Testing second-order perturbation theory for a quadratic-plus-sextic potential in two dimensions

(a) A particle in two dimensions has H = −∇² + V with V = r⁶/20 + r² (ħ²/2m = 1). E₀ is its lowest energy with angular momentum ℓ = 1. Let C be the energy through second order in P = r⁶/20. First order is too high and the second-order term is negative, which suggests E₀ ≥ C. Prove or refute this.
(b) As in (a), with V = r⁶/12 + r² and P = r⁶/12.

Bounds are rounded outwards (lower ones down, upper ones up), and in the proof C is rounded towards E₀. Gaps and percentages come from the rounded numbers as printed.

(a) Writing ψ = re^(iθ)f(r) makes f a radial function in 4 dimensions, with ∇²f = f″ + 3f′/r and weight r³.

Without P the state is φ = e^(−r²/2), at energy 4. Averaging over the normalized φ², ⟨rⁿ⁺²⟩/⟨rⁿ⟩ = (n + 4)/2, so ⟨r²⟩ = 2, ⟨r⁴⟩ = 6, ⟨r⁶⟩ = 24, ⟨r⁸⟩ = 120, ⟨r¹⁰⟩ = 720 and ⟨r¹²⟩ = 5040. Then the first order is ⟨r⁶/20⟩ = 6/5. The correction gφ solves −∇²g + 2rg′ = 6/5 − r⁶/20, and matching powers gives g = −r⁶/240 − r⁴/40 − 3r²/20. The second order is
  ⟨g(P − 6/5)⟩ = ⟨−r¹²/4800 − r¹⁰/800 − 3r⁸/400 + r⁶/200 + 3r⁴/100 + 9r²/50⟩ = −21/20 − 9/10 − 9/10 + 3/25 + 9/50 + 9/25 = −219/100
so C = 4 + 6/5 − 219/100 = 301/100 = 3.01.

For real W(r), integrating ‖f′ + Wf‖² by parts gives H = A†A + U, with A = d/dr + W and U = V + div W − W², where div W = W′ + 3W/r (it is enough to treat f that vanish near r = 0). As A†A ≥ 0, E₀ ≥ inf U, and a number lies under U if the difference can be written with no negative term. With W = ar, U = r⁶/20 + (1 − a²)r² + 4a, and inf U is largest near a = 1.19. For W = 4r/3,
  div W = 16/3 and W² = 16r²/9
  U = r⁶/20 − 7r²/9 + 16/3
  U − 33/8 = r⁶/20 − 7r²/9 + 29/24 = (1/20)r²(r² − 2)² + (1/5)(r² − 22/9)² + 43/3240 ≥ 0
so E₀ ≥ 33/8 = 4.125. That exceeds C, so the claim is true here.

Upper bound. The mean energy of any trial state is at least E₀. The state f = e^(−ar²/2) has ⟨rⁿ⁺²⟩/⟨rⁿ⟩ = (n + 4)/(2a), and kinetic energy 2a. So ⟨H⟩ = 2a + 6/(5a³) + 2/a, which has a minimum near a = 1.39, and a = 4/3 gives E₀ ≤ 8/3 + 81/160 + 3/2 = 2243/480 < 4.673.

A more flexible state does better. Take f = (1 + 2r²/5)φ with φ = e^(−9r²/10), so that f′/φ = −18r³/25 − r. Averaging over the normalized φ², ⟨rⁿ⁺²⟩/⟨rⁿ⟩ = 5(n + 4)/18, so ⟨r²⟩ = 10/9, ⟨r⁴⟩ = 50/27, ⟨r⁶⟩ = 1000/243, ⟨r⁸⟩ = 25000/2187 and ⟨r¹⁰⟩ = 250000/6561. Then
  norm = ⟨4r⁴/25 + 4r²/5 + 1⟩ = 8/27 + 8/9 + 1 = 59/27
  kinetic = ⟨324r⁶/625 + 36r⁴/25 + r²⟩ = 32/15 + 8/3 + 10/9 = 266/45
  potential = ⟨r¹⁰/125 + r⁸/25 + 21r⁶/100 + 4r⁴/5 + r²⟩ = 2000/6561 + 1000/2187 + 70/81 + 40/27 + 10/9 = 27680/6561
and E₀ ≤ (266/45 + 27680/6561)/(59/27) < 4.636.

So 4.125 ≤ E₀ ≤ 4.636, a gap of 11% of the height above the bottom of the well. Numerically (uncertified) E₀ ≈ 4.6290. On the same scale the lower bound misses it by 11%, and the upper bounds 4.673 and 4.636 by 0.95% and 0.15%. C = 3.01 lies below the numerical E₀ by 35% of that scale.

(b) Without P the state is φ = e^(−r²/2), at energy 4. Averaging over the normalized φ², ⟨rⁿ⁺²⟩/⟨rⁿ⟩ = (n + 4)/2, so ⟨r²⟩ = 2, ⟨r⁴⟩ = 6, ⟨r⁶⟩ = 24, ⟨r⁸⟩ = 120, ⟨r¹⁰⟩ = 720 and ⟨r¹²⟩ = 5040. Then the first order is ⟨r⁶/12⟩ = 2. The correction gφ solves −∇²g + 2rg′ = 2 − r⁶/12, and matching powers gives g = −r⁶/144 − r⁴/24 − r²/4. The second order is
  ⟨g(P − 2)⟩ = ⟨−r¹²/1728 − r¹⁰/288 − r⁸/48 + r⁶/72 + r⁴/12 + r²/2⟩ = −35/12 − 5/2 − 5/2 + 1/3 + 1/2 + 1 = −73/12
so C = 4 + 2 − 73/12 = −1/12 < −0.083.

With W = ar, U = r⁶/12 + (1 − a²)r² + 4a, and inf U is largest near a = 1.27. For W = 4r/3,
  div W = 16/3 and W² = 16r²/9
  U = r⁶/12 − 7r²/9 + 16/3
  U − 22/5 = r⁶/12 − 7r²/9 + 14/15 = (r² − 2)²(r²/12 + 1/18) + (5/18)(r² − 8/5)² ≥ 0
so E₀ ≥ 22/5 = 4.4. That exceeds C, so the claim is true here.

Upper bound. The state f = e^(−ar²/2) has ⟨rⁿ⁺²⟩/⟨rⁿ⟩ = (n + 4)/(2a), and kinetic energy 2a. So ⟨H⟩ = 2a + 2/a³ + 2/a, which has a minimum near a = 1.52, and a = 3/2 gives E₀ ≤ 3 + 16/27 + 4/3 = 133/27 < 4.926.

A more flexible state does better. Take f = (1 + r²/2)φ with φ = e^(−r²), so that f′/φ = −r³ − r. Averaging over the normalized φ², ⟨rⁿ⁺²⟩/⟨rⁿ⟩ = (n + 4)/4, so ⟨r²⟩ = 1, ⟨r⁴⟩ = 3/2, ⟨r⁶⟩ = 3, ⟨r⁸⟩ = 15/2 and ⟨r¹⁰⟩ = 45/2. Then
  norm = ⟨r⁴/4 + r² + 1⟩ = 3/8 + 1 + 1 = 19/8
  kinetic = ⟨r⁶ + 2r⁴ + r²⟩ = 3 + 3 + 1 = 7
  potential = ⟨r¹⁰/48 + r⁸/12 + r⁶/3 + r⁴ + r²⟩ = 15/32 + 5/8 + 1 + 3/2 + 1 = 147/32
and E₀ ≤ (7 + 147/32)/(19/8) = 371/76 < 4.882.

So 4.400 ≤ E₀ ≤ 4.882, a gap of 9.9% of the height above the bottom of the well. Numerically (uncertified) E₀ ≈ 4.8721. On the same scale the lower bound misses it by 9.7%, and the upper bounds 4.926 and 4.882 by 1.1% and 0.20%. C ≈ −0.0833 lies below the numerical E₀ by 102% of that scale.